C⁴⁺ with a screening length of 5, lowest ³Pᵉ state: a lower bound from the local energy, built term by term

Electrons 1 and 2 move around a fixed nucleus of charge 6. Their distances from it are a and b, and from each other u, and ∇ acts on the coordinates of both. A plasma screens each interaction over a length of 5. E is the lowest level with orbital angular momentum 1 and even parity. In atomic units
  H = −∇²/2 + V, with V = −6 exp(−0.2a)/a − 6 exp(−0.2b)/b + exp(−0.2u)/u.
A large variational calculation gives E ≈ −6.03099 (computed). The task is to prove a lower bound without a basis set.

For x ≥ 0, 1 − 2x/(2 + x) ≤ exp(−x) ≤ 1 − 12x/(12 + 6x + x²). So for lower bounds V may be replaced by the smaller, rational
  V = −6/a − 6/b + 1/u − 2/(10 + u) + 360/(300 + 30a + a²) + 360/(300 + 30b + b²).
The configurations are |a − b| ≤ u ≤ a + b. The cosines of the triangle's angles at 1, 2 and the nucleus are c₁ = (a² + u² − b²)/(2au), c₂ = (b² + u² − a²)/(2bu) and c = (a² + b² − u²)/(2ab). The Cartesian coordinates x₁, y₁, x₂, y₂ are measured from the nucleus. The lowest state with angular momentum 0 about the z axis is unique and has no nodes beyond those that its symmetry forces, so it is χ times a function of a, b and u that is symmetric in a and b, where χ = x₁y₂ − y₁x₂. As ∇²χ = 0, ∇²(χf) = χΔf, where Δf = ∇²f + 2∇χ·∇f/χ. Then
  |∇a|² = 1, |∇b|² = 1, |∇u|² = 2, ∇a·∇b = 0, ∇a·∇u = c₁, ∇b·∇u = c₂, Δa = 4/a, Δb = 4/b, Δu = 8/u.

The local energy of φ = χ exp(−S) is
  W = Hφ/φ = V + ΔS/2 − |∇S|²/2.
For any state ψ of this form, integration by parts gives ⟨ψ|H − W|ψ⟩ = ∫|∇ψ − ψ∇φ/φ|²/2 ≥ 0, so E ≥ inf W (Barta's inequality). Here S must be finite inside the region. It may have cusps, but no kink across a surface, which would add a delta function to W. W is concave in the coefficients of S, so optimizing them is a convex problem with one constraint for each configuration, and only a few constraints are active. Adding a multiple of f to S changes W at the rate Δf/2 − ∇S·∇f. It can raise the best bound by at most its coefficient times the sum of these rates, weighted by the active constraints' Lagrange multipliers. Limits are for ε → 0⁺. Where W diverges, the constraint is that its leading coefficient is not negative, and the rates are those of that coefficient. The rates use the printed coefficients. Multipliers and optimized values are only computed. The multipliers add up to 1, apart from those where W diverges, and negligible ones are left out. “Proved” means that W ≥ the bound, with its denominators cleared, was verified rigorously for all configurations by Bernstein subdivision. Proved bounds are rounded down, and the gaps and their percentages come from the bounds and E as printed.

Start with S = α(a + b) + βu, for which
  W = 2(α − 3)/a + 2(α − 3)/b + (4β + 1)/u − α² − β² − αβc₁ − αβc₂ − 2/(10 + u) + 360/(300 + 30a + a²) + 360/(300 + 30b + b²).
With β = 0 and α = 3, E ≥ −9.1 is proved, which leaves a gap of 3.1 to the computed E.
At the optimum, the active constraints are:
  (1) a = 1/ε + 10, b = 1/ε + 10, u = 20 (both far away, in the same direction from the nucleus): W → −α² − β² + β/5 − 1/60, multiplier 0.98
  (2) a = 0.5/ε, b = 0.5/ε, u = 1/ε (both far away, in line on opposite sides of the nucleus): W → −α² − 2αβ − β², multiplier 0.02
  (3) a = 1 + ε, b = ε, u = 1 (electron 2 at the nucleus, in line on the same side of the nucleus): εW → 2α − 6, multiplier 3
Constraint (1) lies on a = 1/ε + 0.5u, b = 1/ε + 0.5u, where
  W → (4β + 1)/u − α² − β² − 2/(10 + u).

Each new term comes from a scan of simple ones, with constants sized from the variational wave function. Every candidate in turn is added, with all the coefficients roughly optimized, and one is picked by how much of the gap it closes, with a penalty for a long Δf. The other candidates shown are sampled afterwards, favouring those that gain, but leaving out any that beat it or nearly tie. Pairs of the candidates shown are tried too, though some may be skipped. A pair is kept only if it looks clearly better than those tried that include the term picked and have no tiny coefficient. The search also tries dropping a term that it added earlier, or changing any constant in it. These tries are reported only when they are adopted.

Round 1. About 120 candidates are tried for a term γf, including these:
  f = (a − b)²/(5 + u)², Δf = 8(a − b)/(a(5 + u)²) − 8(a − b)/(b(5 + u)²) + 4/(5 + u)² − 16(a − b)²/(u(5 + u)³) + 8(a − b)(c₂ − c₁)/(5 + u)³ + 12(a − b)²/(5 + u)⁴.
  f = a²/(3 + a) + b²/(3 + b), Δf = 10/(3 + a) − 8a/(3 + a)² + 2a²/(3 + a)³ + 10/(3 + b) − 8b/(3 + b)² + 2b²/(3 + b)³.
  f = ab/(a + b + u), Δf = (a³ − 3a²b + 3a²u − 3ab² + b³ + 3b²u)/(abu(a + b + u)).
  f = u²/(10 + a + b + u), Δf = 20/(10 + a + b + u) − 4u²/(a(10 + a + b + u)²) − 4u²/(b(10 + a + b + u)²) − 4u(4 + c₁ + c₂)/(10 + a + b + u)² + 4u²(2 + c₁ + c₂)/(10 + a + b + u)³.
One more from the sample is left out, because its weighted sum of rates is unreliable.
With all the coefficients optimized again:
  f | rates at (1), (2), (3) | weighted sum | best γ | bound
  (a − b)²/(5 + u)² | 0.0032, 0, −0.11 | −0.33 | no gain (meaning under about 1% of what is left to gain)
  a²/(3 + a) + b²/(3 + b) | −6, −6, 0 | −6 | −0.93 | −6.28
  ab/(a + b + u) | −1.6, −0.75, 1 | 1.4 | 0.34 | −8.54
  u²/(10 + a + b + u) | 0, −3, −0.014 | −0.10 | no gain
Keep a²/(3 + a) + b²/(3 + b), so that S = α(a + b) + βu + γ(a²/(3 + a) + b²/(3 + b)).
With γ = −0.93, β = −0.09 and α = 3.2, E ≥ −6.3 is proved, which leaves a gap of 0.27.
At the optimum, the active constraints are:
  (1) a = 0.67, b = 0.66, u = 1.25 (140° apart as seen from the nucleus): multiplier 0.58
  (2) a = 1.67, b = 0.45, u = 1.22 (in line on the same side of the nucleus): multiplier 0.29
  (3) a = 200.5, b = 0.5, u = 200 (in line on the same side of the nucleus): multiplier 0.13

Round 2. About 120 candidates are tried for a term δf, including these:
  f = ln(1 + a²) + ln(1 + b²), Δf = 10/(1 + a²) − 4a²/(1 + a²)² + 10/(1 + b²) − 4b²/(1 + b²)².
  f = a²/(3 + a + b + u) + b²/(3 + a + b + u).
  f = ln(5 + a² + b²), Δf = 20/(5 + a² + b²) − 4a²/(5 + a² + b²)² − 4b²/(5 + a² + b²)².
  f = ln(0.5 + a + b − u), Δf = 4/(a(0.5 + a + b − u)) + 4/(b(0.5 + a + b − u)) − 8/(u(0.5 + a + b − u)) − 2(2 − c₁ − c₂)/(0.5 + a + b − u)².
  f = b²/(2 + a + u) + a²/(2 + b + u).
  f = ab/(3 + a + b + u), Δf = 4a/(b(3 + a + b + u)) + 4b/(a(3 + a + b + u)) − 2a(3 + c₂)/(3 + a + b + u)² − 8ab/(u(3 + a + b + u)²) − 2b(3 + c₁)/(3 + a + b + u)² + 4ab(2 + c₁ + c₂)/(3 + a + b + u)³.
  f = u²/(10 + a + b + u).
With all the coefficients optimized again:
  f | rates at (1), (2), (3) | weighted sum | best δ | bound
  ln(1 + a²) + ln(1 + b²) | 0.90, 0.26, 1.2 | 0.75 | 0.18 | −6.222
  a²/(3 + a + b + u) + b²/(3 + a + b + u) | 0.37, −0.61, −2.1 | −0.24 | −0.33 | −6.226
  ln(5 + a² + b²) | 0.38, −0.26, −0.022 | 0.14 | 0.11 | −6.275
  ln(0.5 + a + b − u) | 3.9, −3.7, −2.3 | 0.89 | 0.011 | −6.279
  b²/(2 + a + u) + a²/(2 + b + u) | 0.66, −1.7, −6.1 | −0.90 | −0.11 | −6.202
  ab/(3 + a + b + u) | 0.0080, 0.19, 0.47 | 0.12 | 0.40 | −6.261
  u²/(10 + a + b + u) | −0.29, 0.78, 0.94 | 0.18 | 0.15 | −6.262
Keep b²/(2 + a + u) + a²/(2 + b + u), so that S = α(a + b) + βu + γ(a²/(3 + a) + b²/(3 + b)) + δ(b²/(2 + a + u) + a²/(2 + b + u)).
With δ = −0.11, γ = −0.6, β = −0.104 and α = 3.13, E ≥ −6.204 is proved, which leaves a gap of 0.17.
At the optimum, the active constraints are:
  (1) a = 0.67, b = 0.67, u = 1.13 (115° apart as seen from the nucleus): multiplier 0.57
  (2) a = 1.54, b = 0.42, u = 1.12 (in line on the same side of the nucleus): multiplier 0.32
  (3) a = 1/ε + 0.8, b = 0.8, u = 1/ε + 1.6 (electron 1 far away, in line on opposite sides of the nucleus): multiplier 0.11
Constraint (3) lies on a = 1/ε + 0.5ℓ, b = 0.5ℓ, u = 1/ε + ℓ for some ℓ, where
  W → 4(α − δ − 3)/ℓ − (α + β + γ + δ)²/2 + 5γ/(3 + 0.5ℓ) − 2γℓ/(3 + 0.5ℓ)² + γℓ²/(4(3 + 0.5ℓ)³) + 360/(300 + 15ℓ + 0.25ℓ²) − (α + β − 2δ + γℓ/(3 + 0.5ℓ) − 0.25γℓ²/(3 + 0.5ℓ)²)²/2.

Round 3. Try other constants in the term a²/(3 + a) + b²/(3 + b), written as a²/(k + a) + b²/(k + b):
  k = 0.5: −6.587
  k = 1: −6.413
  k = 10: −6.128
  k = 20: −6.111
Keep k = 20, so that S = α(a + b) + βu + γ(a²/(20 + a) + b²/(20 + b)) + δ(b²/(2 + a + u) + a²/(2 + b + u)).
With δ = −0.23, γ = −0.72, β = −0.11 and α = 3.02, E ≥ −6.113 is proved, which leaves a gap of 0.082.
At the optimum, the active constraints are:
  (1) a = 1.17, b = 0.5, u = 1.21 (82° apart as seen from the nucleus): multiplier 0.99
  (2) a = 1/ε + 2.5, b = 2.5, u = 1/ε + 5 (electron 1 far away, in line on opposite sides of the nucleus): multiplier 0.01

Round 4. About 120 candidates are tried for a term ηf, including these:
  f = u²/(5 + a + b)², Δf = 20/(5 + a + b)² − 8u²/(a(5 + a + b)³) − 8u²/(b(5 + a + b)³) − 8u(c₁ + c₂)/(5 + a + b)³ + 12u²/(5 + a + b)⁴.
  f = (a − u)²/(1 + a + u) + (b − u)²/(1 + b + u).
  f = abu/(1 + a + b + u)³.
  f = (a − u)²/(2 + a + u)² + (b − u)²/(2 + b + u)².
  f = ln(1 + (a − b)²), Δf = 8(a − b)/(a(1 + (a − b)²)) − 8(a − b)/(b(1 + (a − b)²)) + 4/(1 + (a − b)²) − 8(a − b)²/(1 + (a − b)²)².
With all the coefficients optimized again:
  f | rates at (1), (2) | weighted sum | best η | bound
  u²/(5 + a + b)² | 0.033, 0 | 0.033 | 0.63 | −6.095
  (a − u)²/(1 + a + u) + (b − u)²/(1 + b + u) | 0.56, 2.1 | 0.58 | 0.047 | −6.086
  abu/(1 + a + b + u)³ | −0.0048, 0 | −0.0048 | −3.0 | −6.100
  (a − u)²/(2 + a + u)² + (b − u)²/(2 + b + u)² | 0.088, 0 | 0.087 | 0.27 | −6.088
  ln(1 + (a − b)²) | −1.4, 0 | −1.4 | −0.0065 | −6.108
Keep (a − u)²/(1 + a + u) + (b − u)²/(1 + b + u), so that S = α(a + b) + βu + γ(a²/(20 + a) + b²/(20 + b)) + δ(b²/(2 + a + u) + a²/(2 + b + u)) + η((a − u)²/(1 + a + u) + (b − u)²/(1 + b + u)).
With η = 0.05, δ = −0.27, γ = −0.73, β = −0.148 and α = 3.054, E ≥ −6.087 is proved, which leaves a gap of 0.056.
At the optimum, the active constraints are:
  (1) a = 0.76, b = 0.76, u = 1.41 (136° apart as seen from the nucleus): multiplier 0.64
  (2) a = 1.25, b = 0.39, u = 0.86 (in line on the same side of the nucleus): multiplier 0.31
  (3) a = 1.3, b = 0.5, u = 1.1 (56° apart as seen from the nucleus): multiplier 0.03
  (4) a = 1/ε + 2, b = 2, u = 1/ε + 4 (electron 1 far away, in line on opposite sides of the nucleus): multiplier 0.02

Round 5. Try other constants in the term b²/(2 + a + u) + a²/(2 + b + u), written as b²/(k + a + u) + a²/(k + b + u):
  k = 0.3: −6.074
  k = 1: −6.059
  k = 5: −6.158
  k = 10: −6.194
Keep k = 1, so that S = α(a + b) + βu + γ(a²/(20 + a) + b²/(20 + b)) + δ(b²/(1 + a + u) + a²/(1 + b + u)) + η((a − u)²/(1 + a + u) + (b − u)²/(1 + b + u)).
With η = 0.07, δ = −0.22, γ = −0.6, β = −0.179 and α = 3.048, E ≥ −6.06 is proved, which leaves a gap of 0.029.
At the optimum, the active constraints are:
  (1) a = 1.06, b = 0.59, u = 1.04 (72° apart as seen from the nucleus): multiplier 0.78
  (2) a = 1.365, b = 0.345, u = 1.71 (in line on opposite sides of the nucleus): multiplier 0.21
  (3) a = 1/ε + 1.5, b = 1.5, u = 1/ε + 3 (electron 1 far away, in line on opposite sides of the nucleus): multiplier 0.01

Round 6. About 110 candidates are tried for a term ζf, including these:
  f = ln(5 + a² + b²).
  f = ln(10 + a² + u²) + ln(10 + b² + u²), Δf = 30/(10 + a² + u²) − 4a²/(10 + a² + u²)² − 8u²/(10 + a² + u²)² − 8auc₁/(10 + a² + u²)² + 30/(10 + b² + u²) − 4b²/(10 + b² + u²)² − 8u²/(10 + b² + u²)² − 8buc₂/(10 + b² + u²)².
  f = b/(1 + a + u) + a/(1 + b + u).
  f = b/(5 + a + u) + a/(5 + b + u).
With all the coefficients optimized again:
  f | rates at (1), (2), (3) | weighted sum | best ζ | bound
  ln(5 + a² + b²) | 0.052, 0.013, 0 | 0.043 | 0.17 | −6.0550
  ln(10 + a² + u²) + ln(10 + b² + u²) | 0.64, −1.4, 0 | 0.21 | 0.053 | −6.0518
  b/(1 + a + u) + a/(1 + b + u) | −0.24, 0.55, 0 | −0.072 | −0.044 | −6.0559
  b/(5 + a + u) + a/(5 + b + u) | −0.099, 0.21, 0 | −0.033 | −0.36 | −6.0490
Keep b/(5 + a + u) + a/(5 + b + u), so that S = α(a + b) + βu + γ(a²/(20 + a) + b²/(20 + b)) + δ(b²/(1 + a + u) + a²/(1 + b + u)) + η((a − u)²/(1 + a + u) + (b − u)²/(1 + b + u)) + ζ(b/(5 + a + u) + a/(5 + b + u)).
With ζ = −0.4, η = 0.072, δ = −0.2, γ = −0.7, β = −0.19 and α = 3.096, E ≥ −6.0499 is proved, which leaves a gap of 0.019.
At the optimum, the active constraints are:
  (1) a = 1.57, b = 0.85, u = 1.26 (53° apart as seen from the nucleus): multiplier 0.5695
  (2) a = 0.58, b = 0.42, u = 1 (in line on opposite sides of the nucleus): multiplier 0.43
  (3) a = 6.9, b = 0.6, u = 7.5 (in line on opposite sides of the nucleus): multiplier 0.0005

Round 7. About 70 candidates are tried for a term κf, including these:
  f = ab/(5 + a + b)², Δf = 4a/(b(5 + a + b)²) + 4b/(a(5 + a + b)²) − 12a/(5 + a + b)³ − 12b/(5 + a + b)³ + 12ab/(5 + a + b)⁴.
  f = ln(1 + (a − b)²).
  f = ln(0.5 + a + b − u).
  f = ln(0.5 + u²), Δf = 20/(0.5 + u²) − 8u²/(0.5 + u²)².
  f = ln(0.3 + (a − b)²), Δf = 8(a − b)/(a(0.3 + (a − b)²)) − 8(a − b)/(b(0.3 + (a − b)²)) + 4/(0.3 + (a − b)²) − 8(a − b)²/(0.3 + (a − b)²)².
  f = au/(10 + a + b + u) + bu/(10 + a + b + u).
  f = ab/(3 + a + b + u).
With all the coefficients optimized again:
  f | rates at (1), (2), (3) | weighted sum | best κ | bound
  ab/(5 + a + b)² | −0.035, 0.025, 0.0069 | −0.0092 | −0.69 | −6.0449
  ln(1 + (a − b)²) | −0.35, 1.5, −0.82 | 0.45 | 0.0024 | −6.0484
  ln(0.5 + a + b − u) | −2.4, 8.4, 6.2 | 2.2 | 0.0018 | −6.0463
  ln(0.5 + u²) | 1.0, −2.6, −1.3 | −0.55 | −0.0096 | −6.0455
  ln(0.3 + (a − b)²) | −2.1, 3.9, −0.83 | 0.48 | no gain
  au/(10 + a + b + u) + bu/(10 + a + b + u) | 0.061, 0.20, −1.4 | 0.12 | 0.049 | −6.0459
  ab/(3 + a + b + u) | −0.34, 0.21, 0.096 | −0.10 | −0.054 | −6.0457
Keep ab/(5 + a + b)², so that S = α(a + b) + βu + γ(a²/(20 + a) + b²/(20 + b)) + δ(b²/(1 + a + u) + a²/(1 + b + u)) + η((a − u)²/(1 + a + u) + (b − u)²/(1 + b + u)) + ζ(b/(5 + a + u) + a/(5 + b + u)) + κab/(5 + a + b)².
With κ = −0.7, ζ = −0.64, η = 0.0747, δ = −0.207, γ = −0.77, β = −0.199 and α = 3.1447, E ≥ −6.0455 is proved, which leaves a gap of 0.015.
The search went further, but those steps are left out, as each gained little or was not proved.

In all, S = 3.1447(a + b) − 0.199u − 0.77(a²/(20 + a) + b²/(20 + b)) − 0.207(b²/(1 + a + u) + a²/(1 + b + u)) + 0.0747((a − u)²/(1 + a + u) + (b − u)²/(1 + b + u)) − 0.64(b/(5 + a + u) + a/(5 + b + u)) − 0.7ab/(5 + a + b)²
gives E ≥ −6.0455. The gap is 0.47% of the first one. Optimized, all the terms give −6.0449, and leaving out one that was added earlier would give:
  without a²/(20 + a) + b²/(20 + b): −6.41
  without b²/(1 + a + u) + a²/(1 + b + u): −6.135
  without (a − u)²/(1 + a + u) + (b − u)²/(1 + b + u): −6.094
  without b/(5 + a + u) + a/(5 + b + u): −6.057